How much frustration a ferromagnet on the pendant-spin prismatic pentagonal lattice survives, J = (−1, −1, J₃, −1, −1)

Spins 1/2 sit on the infinite prismatic pentagonal lattice with one extra site hanging from every site. Its 2D cell has six sites (A, B1, B2, C1, C2, D), and B2(−1,0) is B2 shifted by (−1,0) cells. Each cell's eight bonds form five symmetry classes:
class 1, J₁ = −1: B1–B2, B1–B2(−1,0) (making chains)
class 2, J₂ = −1: A–B1, A–B2(0,−1) (making three-site paths)
class 3, J₃ > 0: A–A(1,0) (making chains)
class 4, J₄ = −1: B1–C1, B2–C2 (to the pendant sites, making dimers)
class 5, J₅ = −1: A–D (to the pendant sites, making dimers)
H = Σ J Sᵢ·Sⱼ counts each bond once, with ħ = 1. Bound J₃*, the largest J₃ at which the fully polarized state is a ground state.

Bounds are rounded outwards (lower ones down, upper ones up), and a tiny safety margin can shift even round values. Gaps come from the printed bounds.

Let p₁, p₂, p₃, p₄, p₅ average the singlet projector Π = 1/4 − S·S by class. A cell's energy exceeds the polarized state's by 2p₁ + 2p₂ − J₃p₃ + 2p₄ + p₅. Three spins obey aΠ₁₂ + bΠ₂₃ ≥ Π₁₃/(1/a + 1/b) for a, b > 0, like conductances in series. The path A–B2(0,−1)–B1(1,−1)–B2(1,−1)–A(1,0) spans a class-3 bond. Sharing each ferromagnetic coupling among that path's symmetry copies gives 1 to each of its two class-1 bonds and 1 to each of its two class-2 bonds. So J₃* ≥ 1/(2 × 1 + 2 × 1) = 1/4.

To test a magnon, tilt the spins by small angles proportional to u = 3, 1, 1, 1, 1, 3 on A, B1, B2, C1, C2, D, changing sign with each step along the first axis. A bond's Π is then proportional to (Δu)², and by class Σ(Δu)² is 4, 2 × 2² = 8, 36, 0 and 0. So J₃* ≤ (4 + 8)/36 = 1/3 < 0.334.

This optimized state lies below the polarized one for J₃ over its entry, by interval arithmetic.
state | J₃* ≤
one magnon, with Bloch phases (151°, 75°) per cell | 0.321
A search for compact bound states of two, three or four magnons found none that beats one magnon.

Spread the coefficients of 2p₁ + 2p₂ − J₃p₃ + 2p₄ + p₅ over a cluster to make an operator W, perhaps with added terms whose weights cancel over equivalent places. If W ≥ 0, then summing its symmetry copies shows that no state lies below the polarized one, so J₃* ≥ J₃. Here are two of 38 clusters tried with tuned weights, each the best trade-off of bound and simplicity in its size range:
I, a pentagon with three of its twelve neighbours: A, B1, B2, B1(1,0), A(1,0), C2, D, D(1,0)
II, B1 with its four neighbours and seven further sites: B1, C1, A, D, B2, B2(−1,0), B1(1,0), B1(−1,0), A(1,0), A(−1,0), A(0,1), A(−1,1)
The table has the best J₃ at which a search by Newton's method certified each, to 0.001, with the number of free weights in brackets.
cluster | sites | equal weights | tuned weights | added pair terms | added four-site terms | gap relative to 0.321 | seconds
I | 8 | 0.249 | none free | none free | none free | 22% | 0.2
II | 12 | 0.260 | 0.286 (4) | 0.319 (12) | not run | 0.62% | 1

At J₃ = 0.28, number the sites of II from 1 to 12 and share out these weights evenly:
Π, class 1, total 2: 1.26 over 1–5, 1–6; 0.74 over 5–7, 6–8
Π, class 2, total 2: 0.61 over 1–3; 0.68 over 5–11, 6–12; 0.71 over 7–9, 8–10
Π, class 3, total −0.28: −0.19 over 3–9, 3–10; −0.09 over 11–12
Π, class 4, total 2: 2 over 1–2
Π, class 5, total 1: 1 over 3–4
Interval Cholesky factorization proves W ≥ 0.0010 outside the polarized multiplet, where it vanishes, so J₃* ≥ 0.28. The table's 0.286 comes from a separate certificate at that J₃, with the weights tuned to seven decimals.

The best lower bound is the table's entry for II with added pair terms, whose certificate isn't printed. So 0.319 ≤ J₃* ≤ 0.321. The two sides are only 0.002 apart.